Quantum Max Cut on a tree with 9 vertices

On 9 qubits, hᵢⱼ = (1 − SWAPᵢⱼ)/2 projects on a singlet. Bound the top eigenvalue λ of Σ hᵢⱼ over the 8 edges 1–2, 2–3, 3–4, 3–7, 4–5, 5–6, 7–8, 8–9.

Bounds are rounded outwards (lower ones down, upper ones up). Percentages come from the printed bounds, and the share of λ that the matching achieves is rounded down.

Any state's score bounds λ from below. A maximum cut, {1,3,5,8} | {2,4,6,7,9}, takes every edge, and scores 8/2 as a product state. Singlets on the matching 1–2, 3–7, 5–6, 8–9 leave 1/4 on the other edges, and score 4 + 4/4 = 5.

From above, a star of d edges has Σh ≤ (d+1)/2, so the positive parts of 2⟨h⟩ − 1 form a fractional matching. Its dual, yᵢ + yⱼ ≥ 1 with y = 1 on {1,3,5,8} (0 elsewhere), gives λ ≤ (8 + 4)/2 = 6.

Squares of Hermitian operators are nonnegative, and expand by h² = h and {hᵢⱼ, hᵢₖ} = (hᵢⱼ + hᵢₖ − hⱼₖ)/2. Images are under (4 7)(5 8)(6 9).
  (5 − 4h₁₂ − 2h₂₃)² = 25 − 20h₁₂ − 12h₂₃ − 4h₁₃, weight 3
  (5 − h₂₃ − 3(h₃₄ + h₃₇))² = 25 − 6h₂₃ − 15(h₃₄ + h₃₇) − 1.5(h₂₄ + h₂₇) − 4.5h₄₇, weight 4
  (3 − 2(h₄₅ + h₅₆))² = 9 − 6(h₄₅ + h₅₆) − 2h₄₆, weight 10, 2 images
The weighted sum is ≥ 0, with constant 3×25 + 4×25 + 2×10×9 = 355. Dropping non-edges, each coefficient of −h should reach 60:
  1–2: 3×20 = 60
  2–3: 3×12 + 4×6 = 60
  3–4, 3–7: 4×15 = 60
  4–5, 7–8: 10×6 = 60
  5–6, 8–9: 10×6 = 60
So λ ≤ 355/60 < 5.9167.

Diagonalization certifies 5.69918 ≤ λ ≤ 5.69919. Measured from the lower end, the stars are 5.3% off and these squares 3.8%. At level k of a hierarchy, a semidefinite program finds the best sum of squares of degree-k polynomials in Paulis or swaps:
  Pauli level 1 (21 moments): λ ≤ 8.0001, 40% off
  swap level 1 (219 moments): λ ≤ 5.7297, 0.54% off
  Pauli level 2 (219 moments, 0.1 s): λ ≤ 5.7039, 0.083% off
  swap level 1 plus products of two edges (340 moments, 0.2 s): λ ≤ 5.69947, 0.0051% off

Uncertified ⟨h⟩ at swap level 1 (in brackets, the top eigenstate), for one edge of each symmetry class: 0.93 (0.93) on 1–2, 0.51 (0.49) on 2–3, 0.69 (0.68) on 3–4, 0.63 (0.61) on 4–5, 0.83 (0.85) on 5–6.

Total spin 9/2 scores 0. For each lower total spin S, the top eigenvalue, and its bound from swap level 1 with ⟨hS²⟩ = S(S+1)⟨h⟩ imposed:
  S = 7/2, irrep [8,1], dimension 9 − 1 = 8: x/2 ≈ 2.230, where x³ − 7x² + 12x − 3 = 0; bound 2.231
  S = 5/2, irrep [7,2], dimension 36 − 9 = 27: 3.731; bound 3.901
  S = 3/2, irrep [6,3], dimension 84 − 36 = 48: 5.060; bound 5.219
  S = 1/2, irrep [5,4], dimension 126 − 84 = 42: 5.699; bound 5.726
Only S = 1/2 has a bound reaching λ.

By the printed squares alone, the matching achieves 5/5.9167 ≥ 84.5% of λ.